Sharing the kinetic energy among the terms of the potential 10√r + r in two dimensions

In the continuum in two dimensions, H = −∇² + V(r) (ħ = 1, mass ½), with V(r) = 10√r + r. Bound the lowest level E for |m| = 1, |m| = 2 and |m| = 4 by splitting H into two one-term problems. Errors, in brackets, are relative to the kinetic energy.

Bounds are rounded outwards (lower ones down, upper ones up), and the scaled levels ε are rounded down. Errors come from the printed numbers.

Give each term a share x of T = −∇². The lowest level of a sum is at least the sum of the lowest levels, which by scaling are 10^(4/5) x^(1/5) ε for 10√r and x^(1/3) ε for r. Each ε is the level for coefficients of unit size. It depends on λ, where the centrifugal term is (λ² − ¼)/r². Validated node counts bound ε from below. The best shares make ⟨T⟩ equal in the pieces' own ground states. Next, λ²/r² can have its own shares y, so that a piece's kinetic part is proportional to x(−d²/dr² − 1/(4r²)) + yλ²/r², and its own λ is λ√(y/x). The best y make the pieces agree on ⟨1/r²⟩ too. Moments are uncertified, as is a piece's slack, which is its energy in the true state minus its lowest level. Errors are measured from the middle of the true level's interval.

For |m| = 1, λ = 1, and the true level has 14.274485 < E < 14.274486, ⟨T⟩ ≈ 3.07 and ⟨1/r²⟩ ≈ 1.69. With ε = 2.08626 and 2.87209, equal shares give 11.459 + 2.280, or E ≥ 13.73 (18%), and ⟨T⟩ ≈ 4.58 and 1.52. Shares 0.826 and 0.174 give 12.66964 + 1.60342, or E ≥ 14.2730 (0.048%), with ⟨T⟩ ≈ 3.07 and 3.07, and ⟨1/r²⟩ ≈ 1.70 and 1.63. With both kinds of share:
term | x | y | own λ | ε | level | ⟨1/r²⟩
10√r | 0.81 | 0.837 | 1.0165 | 2.09387 | 12.666211 | 1.69
r | 0.19 | 0.163 | 0.92623 | 2.7965 | 1.607679 | 1.68
This sums to E ≥ 14.27389 (0.019%), so y removes 60% of the error. The radial function r exp(−½(r/b)²) has ⟨H⟩ ≈ 2/b² + 11.33√b + 1.32934b. At b = 0.806 that is 3.0786 + 10.1718 + 1.0714, so E ≤ 14.322 (1.5%). The radial function r exp(−½(r/b)^1.6) has ⟨H⟩ ≈ 1.227319/b² + 12.74508√b + 1.693587b. At b = 0.632 that is 3.072722 + 10.132138 + 1.070347, so E ≤ 14.27521 (0.024%).

For |m| = 2, λ = 2, and the true level has 17.250324 < E < 17.250325, ⟨T⟩ ≈ 3.75 and ⟨1/r²⟩ ≈ 0.665. With ε = 2.48857 and 3.8175, equal shares give 13.669 + 3.030, or E ≥ 16.69 (15%), and ⟨T⟩ ≈ 5.47 and 2.02. Shares 0.802 and 0.198 give 15.02397 + 2.22502, or E ≥ 17.2489 (0.038%), with ⟨T⟩ ≈ 3.75 and 3.75, and ⟨1/r²⟩ ≈ 0.669 and 0.651. With both kinds of share:
term | x | y | own λ | ε | level | ⟨1/r²⟩
10√r | 0.78 | 0.81 | 2.0381 | 2.50205 | 15.021555 | 0.665
r | 0.22 | 0.19 | 1.8586 | 3.69137 | 2.228410 | 0.664
This sums to E ≥ 17.24996 (0.0097%), so y removes 74% of the error. The radial function r² exp(−½(r/b)^1.6) has ⟨H⟩ ≈ 1.683094/b² + 14.68149√b + 2.21505b. At b = 0.67 that is 3.749374 + 12.017317 + 1.484084, so E ≤ 17.25078 (0.012%).

For |m| = 4, λ = 4, and the true level has 21.815658 < E < 21.815659, ⟨T⟩ ≈ 4.81 and ⟨1/r²⟩ ≈ 0.250. With ε = 3.08742 and 5.42902, equal shares give 16.959 + 4.309, or E ≥ 21.26 (12%), and ⟨T⟩ ≈ 6.78 and 2.87. Shares 0.769 and 0.231 give 18.48336 + 3.33113, or E ≥ 21.8144 (0.026%), with ⟨T⟩ ≈ 4.81 and 4.81, and ⟨1/r²⟩ ≈ 0.251 and 0.247. With both kinds of share:
term | x | y | own λ | ε | level | ⟨1/r²⟩
10√r | 0.74 | 0.775 | 4.0935 | 3.11135 | 18.483968 | 0.250
r | 0.26 | 0.225 | 3.7210 | 5.21975 | 3.331508 | 0.250
This sums to E ≥ 21.81547 (0.0039%), so y removes 85% of the error. The radial function r⁴ exp(−½(r/b)^1.6) has ⟨H⟩ ≈ 2.4926842/b² + 17.42531√b + 3.085632b. At b = 0.72 that is 4.808419 + 14.785866 + 2.221655, so E ≤ 21.81594 (0.0059%).